Bazley's bounds for two charged anyons with statistics parameter 2/5 in a trap

Two anyons in a plane gain the phase exp(iπα), α = 2/5, on exchange, and their wavefunction vanishes at contact. They have H = ½(p₁² + p₂² + r₁² + r₂²) + V in oscillator units, with V = 5/r at distance r. E is the lowest level with relative angular momentum −2 + α and an unexcited centre of mass.

Bounds are rounded outwards (lower ones down, upper ones up). Gaps and other percentages come from the printed numbers.

Write the state as f(r) times the free r^(8/5) exp(−r²/4). On f, H = 18/5 + K + V, and means ⟨…⟩ have the weight r^(21/5) exp(−r²/2). Here Krᵏ = k rᵏ − k(k + 16/5) rᵏ⁻², so Kr² = −52/5 + 2r². ⟨Krᵏ⟩ = 0 and ⟨r⟩ = μ = √2 Γ(31/10)/Γ(13/5) ≈ 2.173930 give ⟨r⁻¹⟩ = (5/21)μ, ⟨r²⟩ = 26/5, ⟨r³⟩ = (31/5)μ, ⟨r⁴⟩ = 936/25 and ⟨r⁵⟩ = (1271/25)μ.

K has eigenfunctions f₀ = 1 and f₁ = 1 − (5/26)r², at 0 and 2, and ⟨f₁²⟩ = ⟨1 − (5/13)r² + (25/676)r⁴⟩ = 1 − 2 + 18/13 = 5/13. If P projects on the first n, Schwarz's inequality gives Bazley's V ≥ P(PV⁻¹P)⁻¹P. K plus this smaller operator is an n × n matrix with all other levels untouched, so its levels are lower bounds. V⁻¹ = r/5 needs
⟨f₀|r|f₀⟩ = ⟨r⟩ = μ
⟨f₀|r|f₁⟩ = ⟨r − (5/26)r³⟩ = μ − (31/26)μ = −(5/26)μ
⟨f₁|r|f₁⟩ = ⟨r − (5/13)r³ + (25/676)r⁵⟩ = μ − (31/13)μ + (1271/676)μ = (335/676)μ.
Normalized, V⁻¹ ≈ [[0.4348, −0.1348], [−0.1348, 0.5602]], which is inverted before rounding.
n = 1 gives the level 5/(μ) ≈ 2.300, but f₁ stays at 2, so only E − 18/5 ≥ 2.
For n = 2, inverting and adding K gives [[2.485, 0.598], [0.598, 3.929]], with lowest eigenvalue 3.207 − √(0.722² + 0.598²) ≈ 2.270 < 4, so E − 18/5 ≥ 2.269.

From above, ⟨1/r − (5/26)r⟩ = (5/21)μ − (5/26)μ = (25/546)μ and ⟨1/r − (5/13)r + (25/676)r³⟩ = (5/21)μ − (5/13)μ + (155/676)μ = (1175/14196)μ give the Ritz matrix [[2.588, 0.803], [0.803, 4.339]], with lowest eigenvalue 3.4635 − √(0.8755² + 0.803²) ≈ 2.276. Here are the bounds on E − 18/5, with gaps relative to V's shift of this level, about 2.27.
n | lower | upper | gap
1 | 2.000 | 2.589 | 26%
2 | 2.2698 | 2.2759 | 0.27%
4 | 2.2715 | 2.2732 | 0.075%
8 | 2.27226 | 2.27265 | 0.017%
16 | 2.272480 | 2.272566 | 0.0038%
32 | 2.272534 | 2.272554 | 0.00088%
The last step divides the gap by 0.0038/0.00088 ≈ 4.3 ≈ 2^2.1, and 85% of the rest is the lower bound's, measured from the middle of the final enclosure. Even functions miss the cusp f′(0)/f(0) = 25/21. Inner projections and Rayleigh–Ritz on 4 powers of r, odd ones included (10 ms), give 2.272550935 ≤ E − 18/5 ≤ 2.272551033. Altogether 5.872550935 ≤ E ≤ 5.872551033.